Two electrons in a tilted box with a barrier, in one dimension

Two electrons (ħ = m = 1) move in the continuum between hard walls at x = ±4, in the potential v(x) = 0.05x + 0.5χ[0.75, 1.25], where χ is 1 on its interval and 0 elsewhere. They have the softened Coulomb repulsion w(r) = 2/√(r² + 0.25). E is the lowest singlet, and E′ the lowest triplet.

Bounds, including those on w, one-electron levels and Onsager's cost, are rounded outwards (lower ones down, upper ones up). Tabulated gaps come from the printed numbers.

The lowest one-electron levels are:
orbital | free wavenumber | energy to first order in v | certified at least
1 | (1/8)π | 0.077 + 0.053 | 0.076
2 | (1/4)π | 0.308 + 0.031 | 0.372
3 | (3/8)π | 0.694 + 0.010 | 0.699
4 | (1/2)π | 1.234 + 0.059 | 1.293
Dropping w gives E ≥ 2 × 0.076 = 0.152, and w ≥ w(8) ≥ 0.249 raises that to 0.401.

Onsager: w is positive definite, so the two electrons with countercharges 0.6 and 0.5 at −2 and 2 have energy ≥ 0, self-terms included. In place of their repulsion, v gains 0.6w(|x + 2|) + 0.5w(|x − 2|), at a cost of ½(2 + 0.6² + 0.5²)w(0) + 0.3w(4) ≤ 5.369. The new levels give E ≥ 2 × 1.494 − 5.369 = −2.381, worse than dropping w.

A preliminary trial state gives E ≤ 1.08. Bazley's inequality w ≥ P[P(w + c)⁻¹P]⁻¹P − c holds for any projection P and shift c > 0. If P keeps the orbital products with energy under the cutoff 1.08 + c, all others stay at or above 1.08, and a finite matrix gives the bound. For the orbitals (1,1) alone, ⟨w⟩ ≈ 1.895 would become 1/0.5104 − 0.5 ≈ 1.459 at c = 0.5. The cutoff 1.58 keeps seven singlets and gives 1.079. The final trial state's main configurations in the first eight orbitals have these uncertified weights.
orbitals | energy | in that matrix's lowest state | in the final trial state
(1,2) | 0.076 + 0.372 = 0.448 | 0.3080 | 0.3089
(1,1) | 2 × 0.076 = 0.152 | 0.2474 | 0.2469
(1,3) | 0.076 + 0.699 = 0.775 | 0.2227 | 0.2212
(2,2) | 2 × 0.372 = 0.744 | 0.2167 | 0.2166
(3,3) | 2 × 0.699 = 1.398 | 0.0021 | 0.0021
(2,3) | 0.372 + 0.699 = 1.071 | 0.0021 | 0.0021
(1,4) | 0.076 + 1.293 = 1.369 | 0.0010 | 0.0009
all others | – | under 0.0005 | 0.0013

Rayleigh–Ritz gives upper bounds, and gaps are relative to w's effect, 0.928.
c | cutoff | states | lower | upper | gap | time
0.5 | 1.58 | 7 | 1.0792 | 1.0818 | 0.28% | 40 ms
3 | 4.08 | 19 | 1.079670 | 1.079693 | 0.0025% | 40 ms
10 | 11.08 | 53 | 1.0796774 | 1.0796834 | 0.00065% | 50 ms
At the fixed cutoff 4.08, c = 0.15 gives 1.079636, c = 1.5 gives 1.079661, c = 3 gives 1.079670 and c = 3.3 gives only the omitted states' 4.08 − 3.3 = 0.78. Altogether 1.0796774 ≤ E ≤ 1.0796834. Even without w, the enclosures of the orbital energies would leave a gap of 2.3×10⁻⁶.

The same method encloses the other state.
state | bound without w | main orbitals and weight | lower | upper | minus E
lowest triplet | 0.448 | (1,2), 84% | 1.083598 | 1.083612 | [0.0039146, 0.0039346]

Other repulsions give:
w | E | E′ − E
0.2/√(r² + 0.25) | [0.33016, 0.33018] | [0.19489, 0.19492]
0.5/√(r² + 0.25) | [0.53827, 0.53828] | [0.09289, 0.09291]
1/√(r² + 0.25) | [0.76644, 0.76646] | [0.02718, 0.02721]
3/√(r² + 0.25) | [1.34550, 1.34551] | [0.00082, 0.00084]